Free energy of a spin-2 Heisenberg cluster on a wheel of 3 spokes

Quantum spins a, b, c, d of size 2 have H = ΣJ S·S′ = a·b + a·d + b·c + c·d + 3 (a·c + b·d). With ħ and Boltzmann's constant 1, bound F = −T ln Z at T = 10.

Bounds are rounded outwards (lower ones down, upper ones up), and the gaps between them come from the printed numbers.

There are 5⁴ = 625 states. With X = S(S + 1) = 6, the means mₙ of Hⁿ over them are m₁ = 0, m₂ = ΣJ²XX′/3 = (4×6² + 2×9×6²)/3 = 264 and, with four triangles, abc, abd, acd and bcd, m₃ = (2/3)ΣΠ(JX) − ΣJ³XX′/6 = (2/3)(4×648) − 2088/6 = 1380. Exact integer traces give the next ones as 958896/5, 2581716, 1005996864/5, 4294038756.

Adding angular momenta, b·(a + c) ≥ −10, 3 a·c ≥ −18, d·(a + c) ≥ −10 and 3 b·d ≥ −18, so H ≥ −56. Parallel spins give the ceiling 40.

Z/625 is the mean over the spectrum of φ(x) = exp(−(1/10)x), whose derivatives alternate in sign. A Gauss, Radau or Lobatto rule replaces the spectrum by a few weighted nodes with the same first K moments. It fixes none, one or both of those two ends as nodes, and the others are the roots of an orthogonal polynomial. By Hermite's remainder it overestimates Z if it has a node at −56, and otherwise underestimates it.
K = 2: Radau gives (33/425) φ(−56) + (392/425) φ(33/7) ≈ 20.998 + 0.576, so F ≥ −95.093.
   Radau gives (200/233) φ(−33/5) + (33/233) φ(40) ≈ 1.66077 + 0.00259, so F ≤ −69.465.
K = 3: Lobatto gives 0.0294997 φ(−56) + 0.8677 φ(−2.836) + 0.1028 φ(40) ≈ 7.977 + 1.152 + 0.002, so F ≥ −86.495.
   Gauss, from the roots of 22x² − 115x − 5808, gives 0.5794083 φ(−13.84331) + 0.42059 φ(19.071) ≈ 2.31309 + 0.06246, so F ≤ −73.029.
K = 4: Radau, from the roots of 87030x² − 1125002x − 19817007, gives 0.009993 φ(−56) + 0.67285 φ(−9.9525) + 0.3172 φ(22.88) ≈ 2.7024 + 1.8203 + 0.0322, so F ≥ −79.540.
   Radau, from the roots of 30990x² + 316630x − 5022447, gives 0.376951 φ(−18.8259) + 0.56785 φ(8.6087) + 0.05520 φ(40) ≈ 2.47676 + 0.24008 + 0.00101, so F ≤ −74.375.
K = 5: Lobatto, from the roots of x² + 4.116004x − 179.3698, gives 0.003510 φ(−56) + 0.4651271 φ(−15.60810) + 0.4840 φ(11.49) + 0.04735 φ(40) ≈ 0.9492 + 2.2153 + 0.1534 + 0.0009, so F ≥ −76.374.
   Gauss, from the roots of x³ − 10.576x² − 671.15x + 1412.2, gives 0.25252 φ(−22.323) + 0.6050 φ(2.051) + 0.1425 φ(30.85) ≈ 2.3538 + 0.4928 + 0.0065, so F ≤ −74.861.
K = 6: Radau, from the roots of x³ − 18.2241x² − 572.293x + 3153.57, gives 0.00140503 φ(−56) + 0.327985 φ(−19.4755) + 0.55731 φ(4.9433) + 0.1133 φ(32.76) ≈ 0.3800 + 2.2997 + 0.3399 + 0.0043, so F ≥ −75.443.
   Radau, from the roots of x³ + 10.7858x² − 452.888x − 2049.93, gives 0.159990 φ(−25.4266) + 0.5423 φ(−4.264) + 0.2621 φ(18.91) + 0.03564 φ(40) ≈ 2.0340 + 0.8307 + 0.0396 + 0.0007, so F ≤ −75.041.

Twenty traces took 0.1 s. Gaps are relative to −T ln 625 − F, which is 10.7 at the last row's midpoint, and K = 11 is skipped.
K | F ≥ | F ≤ | gap
6 | −75.443 | −75.041 | 3.8%
7 | −75.152 | −75.077 | 0.70%
8 | −75.108 | −75.090 | 0.17%
9 | −75.0949 | −75.0924 | 0.023%
10 | −75.09342 | −75.09294 | 0.0045%
12 | −75.0930202 | −75.0930109 | 8.7×10⁻⁵%
For the lower bound at K = 6, the bond-by-bond floor −60 gives −75.516, and the floor −36.01 from a certified diagonalization gives −75.189.

The susceptibility has χT = tr M²e^(−H/T)/Z, with M = ΣSᶻ. The same rules bound that trace, on the spectrum weighted by M², and it is divided by the opposite bound on Z. The mean of M² over all states is ΣX/3 = 8, that of M²H is (2/9)ΣJXX′ = 80, and higher powers of H give 2920, 368512/5, 13805864/5, 453348256/5. With K = 12:
T | F ≥ | F ≤ | χT ≥ | χT ≤
40 | −260.659 | −260.658 | 6.247 | 6.248
20 | −134.734 | −134.733 | 4.937 | 4.938
10 | −75.094 | −75.093 | 3.236 | 3.237
5 | −49.378 | −49.369 | 1.686 | 1.695
5/2 | −41.89 | −39.63 | 0.30 | 3.77